A lower bound worked in full for MgAlH, (4e, 4o)

The model geometry is Cs, with these bond lengths in Å: Mg–Al 2.92; Al–H 1.69. Angle: H–Al–Mg 68°. H is the Coulomb Hamiltonian of 4 electrons in the 4 natural orbitals of a ¹A′ CASSCF/cc-pVDZ solution, with 11 inner orbitals (9 a′, 2 a″) kept full.

Orbitals (Cs labels; main atomic weights; outer means beyond the valence shells):
1 (a′): on Al; Al 3s 85%, Al 3p 10%
2 (a′): σ(Al–H); H 1s 60%, Al 3p 36%
3 (a′): σ*(Al–H); Al 3p 44%, H 1s 38%
4 (a″): outer

With E_pq = Σ_σ a†_pσ a_qσ, and leaving out the constant energy of the nuclei and inner orbitals, H = Σ h_pq E_pq + ½ Σ (pq|rs)(E_pq E_rs − δ_qr E_ps). The integrals below, rounded to whole millihartrees (mEh), define this finite model, whose lower bounds say nothing about the continuum. Those not related to them by permutation symmetry are zero.
h₁₁ = −1214, h₂₂ = −1405, h₃₃ = −847, h₄₄ = −683, h₁₂ = −145, h₁₃ = −77, h₂₃ = 94
(11|11) = 352, (22|22) = 509, (33|33) = 486, (44|44) = 485, (11|22) = 251, (11|33) = 267, (11|44) = 263, (22|33) = 478, (22|44) = 472, (33|44) = 440
(12|12) = 18, (13|13) = 24, (14|14) = 16, (23|23) = 128, (24|24) = 85, (34|34) = 35
(11|12) = −7, (11|13) = −3, (11|23) = 29, (12|13) = 18, (12|22) = 51, (12|23) = −12, (12|33) = 41, (12|44) = 50, (13|22) = 35, (13|23) = 1, (13|33) = 29, (13|44) = 41, (14|24) = 23, (14|34) = 11, (22|23) = −134, (23|33) = −139, (23|44) = −97, (24|34) = −12

Enclose its lowest singlet energy E by a trial state and a certificate short enough to check.

Energy bounds are rounded outwards (lower ones down, upper ones up), and floors on eigenvalues and the certificate's constant are rounded down. Gaps come from the printed energies.

The determinant Φ with occupations |2200⟩ has E₀ = 2h₁₁ + 2h₂₂ + (11|11) + (22|22) + 4(11|22) − 2(12|12) = −3409. These orthogonal functions have its spin:
E₃₂²Φ/2, with coupling to Φ (23|23) = 128, lies −2h₂₂ + 2h₃₃ − (22|22) + (33|33) − 4(11|22) + 4(11|33) + 2(12|12) − 2(13|13) = 1145 above it
E₄₂²Φ/2, with coupling to Φ (24|24) = 85, lies −2h₂₂ + 2h₄₄ − (22|22) + (44|44) − 4(11|22) + 4(11|44) + 2(12|12) − 2(14|14) = 1472 above it
E₄₁E₄₂Φ, with squared norm 2 and coupling to Φ 2(14|24) = 46
E₃₁²Φ/2, with coupling to Φ (13|13) = 24
On Φ and these, H − E₀ has the lower triangle [0; 128, 1145; 85, 35, 1472; 46, 0, 150, 3094; 24, 18, 0, 0, 1556]. The coefficients 1, −0.11, −0.05, −0.01, −0.01 give E ≤ −3409 − 19.4859/1.0149 ≤ −3428.19. Full CI, which is numerically exact, gives E ≤ −3428.466, so the correlation energy E₀ − E is 19.466 mEh.

On 4 electrons, H is a sum over pairs of K = (h + h′)/3 + v, where h and h′ act on the pair's two electrons and v is their repulsion. A singlet has on average 3 singlet and 3 triplet pairs. Each costs at least K's lowest eigenvalue for its spin (the D condition). The normalized pair 11 has 2×(−1214)/3 + 352 = −457.3, and 12 has (−1214 − 1405)/3 + 251 ± 18. Here are K's blocks, as rounded lower triangles, each with a floor on its eigenvalues that was proved by exact elimination.
Singlet 11, 12, 13, 22, 23, 33, 44: [−457.3; −78.3, −604.0; −40.5, 78.3, −396.0; 18.0, 3.8, −17.0, −427.7; 25.5, −2.7, −6.3, −145.2, −144.7; 24.0, 1.4, 4.7, 128.0, −152.3, −78.7; 16.0, 32.5, 15.6, 85.0, −17.0, 35.0, 29.7] ≥ −653.6
Singlet 14, 24, 34: [−353.3; 24.7, −139.0; 26.3, −77.7, −35.0] ≥ −360.2
Triplet 12, 13, 23: [−640.0; 42.3, −444.0; −21.3, −8.3, −400.7] ≥ −650.3
Triplet 14, 24, 34: [−385.3; −21.3, −309.0; 4.3, −53.7, −105.0] ≥ −391.3
So E ≥ −3×653.6 − 3×650.3 = −3911.7, a gap of 2482% of the correlation energy.

Holes give the Q condition. The full shell has the Fock elements F₁₁ = −1214 + 352 + 2×251 − 18 + 2×267 − 24 + 2×263 − 16 = 642, F₂₂ = −1405 + 509 + 2×251 − 18 + 2×478 − 128 + 2×472 − 85 = 1275, F₃₃ = −847 + 486 + 2×267 − 24 + 2×478 − 128 + 2×440 − 35 = 1822, F₄₄ = −683 + 485 + 2×263 − 16 + 2×472 − 85 + 2×440 − 35 = 2016, F₁₂ = 57, F₁₃ = 102 and F₂₃ = −321, and the energy tr(h + F) = 1606. Its 4 holes have −F for h and the same repulsion, and form 3 singlet and 3 triplet pairs.
Singlet 11, 12, 13, 22, 23, 33, 44: [−76.0; −36.8, −370.0; −52.3, 154.0, −530.3; 18.0, 45.3, −17.0, −341.0; 25.5, −11.0, 23.0, −38.2, −426.3; 24.0, 1.4, −7.1, 128.0, −45.3, −728.7; 16.0, 32.5, 15.6, 85.0, −17.0, 35.0, −859.0] ≥ −876.5
Singlet 14, 24, 34: [−607.0; 54.0, −540.0; 18.0, −2.0, −804.3] ≥ −806.2
Triplet 12, 13, 23: [−406.0; 118.0, −578.3; −13.0, 21.0, −682.3] ≥ −693.4
Triplet 14, 24, 34: [−639.0; 8.0, −710.0; −4.0, 22.0, −874.3] ≥ −877.4
So E ≥ 1606 − 3×876.5 − 3×877.4 = −3655.7, a gap of 1167%.

Subtracting squares first does better. Let γ_pq = ⟨E_pq⟩ and Γ_pq,rs = Σ_στ ⟨a†_pσ a†_qτ a_sτ a_rσ⟩ = Γ_qp,sr = Γ_rs,pq in a real state, so that ⟨H⟩ = Σ h_pq γ_pq + ½ Σ (pr|qs) Γ_pq,rs. ‖B‖² is ⟨B†B⟩ summed over any spin components, P†_pq = a†_p↑a†_q↓ + a†_q↑a†_p↓ (one term if p = q), and σ_pq = a†_p σ a_q with Pauli's matrices.
s₁ = ‖P†₂₂ − 0.19P†₂₃ + 0.11P†₃₃ + 0.07P†₄₄‖² = 1.0892 − 1.0361γ₂₂ − 0.0482γ₃₃ − 0.0049γ₄₄ + 0.4218γ₂₃ + 0.5Γ₂₂,₂₂ + 0.0361Γ₂₃,₂₃ + 0.0361Γ₂₃,₃₂ + 0.00605Γ₃₃,₃₃ + 0.00245Γ₄₄,₄₄ − 0.38Γ₂₂,₂₃ + 0.11Γ₂₂,₃₃ + 0.07Γ₂₂,₄₄ − 0.0418Γ₂₃,₃₃ − 0.0266Γ₂₃,₄₄ + 0.0077Γ₃₃,₄₄
s₂ = ‖P†₁₁ − 0.57P†₁₂ − 0.53P†₁₃ + 0.29P†₂₃‖² = 2.3798 − 1.6058γ₁₁ − 0.409γ₂₂ − 0.365γ₃₃ + 1.4474γ₁₂ + 1.3906γ₁₃ − 0.6042γ₂₃ + 0.5Γ₁₁,₁₁ + 0.3249Γ₁₂,₁₂ + 0.3249Γ₁₂,₂₁ + 0.2809Γ₁₃,₁₃ + 0.2809Γ₁₃,₃₁ + 0.0841Γ₂₃,₂₃ + 0.0841Γ₂₃,₃₂ − 1.14Γ₁₁,₁₂ − 1.06Γ₁₁,₁₃ + 0.58Γ₁₁,₂₃ + 0.6042Γ₁₂,₁₃ − 0.3306Γ₁₂,₂₃ + 0.6042Γ₁₂,₃₁ − 0.3306Γ₁₂,₃₂ − 0.3074Γ₁₃,₂₃ − 0.3074Γ₁₃,₃₂
s₃ = ‖σ₂₂ + 0.6σ₁₂‖² = 4.08γ₂₂ − 0.72Γ₁₂,₁₂ − 0.36Γ₁₂,₂₁ − 3Γ₂₂,₂₂ − 3.6Γ₁₂,₂₂
s₄ = ‖σ₁₂ − 0.6σ₂₂‖² = 4.08γ₂₂ − 2Γ₁₂,₁₂ − Γ₁₂,₂₁ − 1.08Γ₂₂,₂₂ + 3.6Γ₁₂,₂₂
s₅ = ‖P†₁₂ + 0.73P†₂₂ + 0.1P†₄₄ + 0.05P†₃₃‖² = 2.5454 − γ₁₁ − 1.5329γ₂₂ − 0.0025γ₃₃ − 0.01γ₄₄ − 1.46γ₁₂ + Γ₁₂,₁₂ + Γ₁₂,₂₁ + 0.26645Γ₂₂,₂₂ + 0.00125Γ₃₃,₃₃ + 0.005Γ₄₄,₄₄ + 1.46Γ₁₂,₂₂ + 0.1Γ₁₂,₃₃ + 0.2Γ₁₂,₄₄ + 0.0365Γ₂₂,₃₃ + 0.073Γ₂₂,₄₄ + 0.005Γ₃₃,₄₄
s₆ = ‖P†₁₃ + 0.31P†₁₁ + 0.28P†₂₃ − 0.23P†₁₂‖² = 2.3587 − 1.149γ₁₁ − 0.1313γ₂₂ − 1.0784γ₃₃ − 0.4174γ₁₂ − 0.4912γ₁₃ + 0.46γ₂₃ + 0.04805Γ₁₁,₁₁ + 0.0529Γ₁₂,₁₂ + 0.0529Γ₁₂,₂₁ + Γ₁₃,₁₃ + Γ₁₃,₃₁ + 0.0784Γ₂₃,₂₃ + 0.0784Γ₂₃,₃₂ − 0.1426Γ₁₁,₁₂ + 0.62Γ₁₁,₁₃ + 0.1736Γ₁₁,₂₃ − 0.46Γ₁₂,₁₃ − 0.1288Γ₁₂,₂₃ − 0.46Γ₁₂,₃₁ − 0.1288Γ₁₂,₃₂ + 0.56Γ₁₃,₂₃ + 0.56Γ₁₃,₃₂
s₇ = ‖P†₁₁ − 0.12P†₁₃ + 0.07P†₂₂ + 0.04P†₃₃‖² = 1.0353 − 1.0144γ₁₁ − 0.0049γ₂₂ − 0.016γ₃₃ + 0.2496γ₁₃ + 0.5Γ₁₁,₁₁ + 0.0144Γ₁₃,₁₃ + 0.0144Γ₁₃,₃₁ + 0.00245Γ₂₂,₂₂ + 0.0008Γ₃₃,₃₃ − 0.24Γ₁₁,₁₃ + 0.07Γ₁₁,₂₂ + 0.04Γ₁₁,₃₃ − 0.0168Γ₁₃,₂₂ − 0.0096Γ₁₃,₃₃ + 0.0028Γ₂₂,₃₃
s₈ = ‖P†₁₃ + 0.13P†₁₁ − 0.12P†₂₂‖² = 2.0313 − 1.0169γ₁₁ − 0.0144γ₂₂ − γ₃₃ − 0.26γ₁₃ + 0.00845Γ₁₁,₁₁ + Γ₁₃,₁₃ + Γ₁₃,₃₁ + 0.0072Γ₂₂,₂₂ + 0.26Γ₁₁,₁₃ − 0.0156Γ₁₁,₂₂ − 0.24Γ₁₃,₂₂

In ⟨H⟩ − 682.5s₁ − 70s₂ − 56.9s₃ − 16.4s₄ − 123s₅ − 18s₆ − 236s₇ − 72.3s₈, these coefficients change:
constant: −1.0892×682.5 − 2.3798×70 − 2.5454×123 − 2.3587×18 − 1.0353×236 − 2.0313×72.3 ≥ −1656.7
γ₁₁: −1214 + 1.6058×70 + 123 + 1.149×18 + 1.0144×236 + 1.0169×72.3 ≈ −644.99
γ₂₂: −1405 + 1.0361×682.5 + 0.409×70 − 4.08×56.9 − 4.08×16.4 + 1.5329×123 + 0.1313×18 + 0.0049×236 + 0.0144×72.3 ≈ −775.19
γ₃₃: −847 + 0.0482×682.5 + 0.365×70 + 0.0025×123 + 1.0784×18 + 0.016×236 + 72.3 ≈ −692.76
γ₄₄: −683 + 0.0049×682.5 + 0.01×123 ≈ −678.43
γ₁₂: −290 − 1.4474×70 + 1.46×123 + 0.4174×18 ≈ −204.22
γ₁₃: −154 − 1.3906×70 + 0.4912×18 − 0.2496×236 + 0.26×72.3 ≈ −282.61
γ₂₃: 188 − 0.4218×682.5 + 0.6042×70 − 0.46×18 ≈ −65.86
Γ₁₁,₁₁: 176 − 0.5×70 − 0.04805×18 − 0.5×236 − 0.00845×72.3 ≈ 21.52
Γ₁₂,₁₂: 251 − 0.3249×70 + 0.72×56.9 + 2×16.4 − 123 − 0.0529×18 ≈ 178.07
Γ₁₂,₂₁: 18 − 0.3249×70 + 0.36×56.9 + 16.4 − 123 − 0.0529×18 ≈ −91.81
Γ₁₃,₁₃: 267 − 0.2809×70 − 18 − 0.0144×236 − 72.3 ≈ 153.64
Γ₁₃,₃₁: 24 − 0.2809×70 − 18 − 0.0144×236 − 72.3 ≈ −89.36
Γ₂₂,₂₂: 254.5 − 0.5×682.5 + 3×56.9 + 1.08×16.4 − 0.26645×123 − 0.00245×236 − 0.0072×72.3 ≈ 67.79
Γ₂₃,₂₃: 478 − 0.0361×682.5 − 0.0841×70 − 0.0784×18 ≈ 446.06
Γ₂₃,₃₂: 128 − 0.0361×682.5 − 0.0841×70 − 0.0784×18 ≈ 96.06
Γ₃₃,₃₃: 243 − 0.00605×682.5 − 0.00125×123 − 0.0008×236 ≈ 238.53
Γ₄₄,₄₄: 242.5 − 0.00245×682.5 − 0.005×123 ≈ 240.21
Γ₁₁,₁₂: −14 + 1.14×70 + 0.1426×18 ≈ 68.37
Γ₁₁,₁₃: −6 + 1.06×70 − 0.62×18 + 0.24×236 − 0.26×72.3 ≈ 94.88
Γ₁₁,₂₂: 18 − 0.07×236 + 0.0156×72.3 ≈ 2.61
Γ₁₁,₂₃: 36 − 0.58×70 − 0.1736×18 ≈ −7.72
Γ₁₁,₃₃: 24 − 0.04×236 = 14.56
Γ₁₂,₁₃: 58 − 0.6042×70 + 0.46×18 ≈ 23.99
Γ₁₂,₂₂: 102 + 3.6×56.9 − 3.6×16.4 − 1.46×123 = 68.22
Γ₁₂,₂₃: −24 + 0.3306×70 + 0.1288×18 ≈ 1.46
Γ₁₂,₃₁: 36 − 0.6042×70 + 0.46×18 ≈ 1.99
Γ₁₂,₃₂: 70 + 0.3306×70 + 0.1288×18 ≈ 95.46
Γ₁₂,₃₃: 2 − 0.1×123 = −10.3
Γ₁₂,₄₄: 46 − 0.2×123 = 21.4
Γ₁₃,₂₂: −24 + 0.0168×236 + 0.24×72.3 ≈ −2.68
Γ₁₃,₂₃: 82 + 0.3074×70 − 0.56×18 ≈ 93.44
Γ₁₃,₃₂: 2 + 0.3074×70 − 0.56×18 ≈ 13.44
Γ₁₃,₃₃: 58 + 0.0096×236 ≈ 60.27
Γ₂₂,₂₃: −268 + 0.38×682.5 = −8.65
Γ₂₂,₃₃: 128 − 0.11×682.5 − 0.0365×123 − 0.0028×236 ≈ 47.77
Γ₂₂,₄₄: 85 − 0.07×682.5 − 0.073×123 ≈ 28.25
Γ₂₃,₃₃: −278 + 0.0418×682.5 ≈ −249.47
Γ₂₃,₄₄: −24 + 0.0266×682.5 ≈ −5.85
Γ₃₃,₄₄: 35 − 0.0077×682.5 − 0.005×123 ≈ 29.13
Sharing each, unrounded, among its equal moments gives new integrals, and a new K.
Singlet 11, 12, 13, 22, 23, 33, 44: [−386.95; 0.21, −387.13; 0.48, 2.01, −381.64; 2.61, 0.10, −1.90, −381.21; −5.46, 1.36, 19.40, −21.64, 52.81; 14.56, −7.28, −24.00, 47.77, −191.93, 15.22; 16.00, 15.13, 15.56, 28.25, −4.13, 29.13, 28.14] ≥ −388.40
Singlet 14, 24, 34: [−162.14; 38.96, 72.46; 4.90, −119.98, 17.94] ≥ −172.69
Triplet 12, 13, 23: [−203.51; 0.02, −202.92; 0.10, 5.96, −139.32] ≥ −203.52
Triplet 14, 24, 34: [−194.14; −7.04, −97.54; −17.10, −95.98, −52.06] ≥ −203.24
So E ≥ −1656.7 − 3×388.40 − 3×203.52 = −3432.46, a gap of 21%, and with the short trial state −3432.46 ≤ E ≤ −3428.19.

What each square buys, with the weights optimized afresh each time:
square | E ≥ with those up to it | E ≥ with all but it
s₁ | −3671 | −3647
s₂ | −3608.2 | −3507.8
s₃ | −3526.9 | −3588.3
s₄ | −3520.2 | −3452.1
s₅ | −3482.4 | −3507.4
s₆ | −3474.5 | −3444.1
s₇ | −3441.1 | −3474.5
s₈ | −3431.9 | −3441.1

A semidefinite program over all squares of aa, a†a† and a†a (DQG) certifies −3428.500 (a gap of 0.17%, in 0.02 s). Adding T1 and T2′, the sums of two squares of cubic operators whose three-electron terms cancel, gives −3428.467 (exact but for rounding).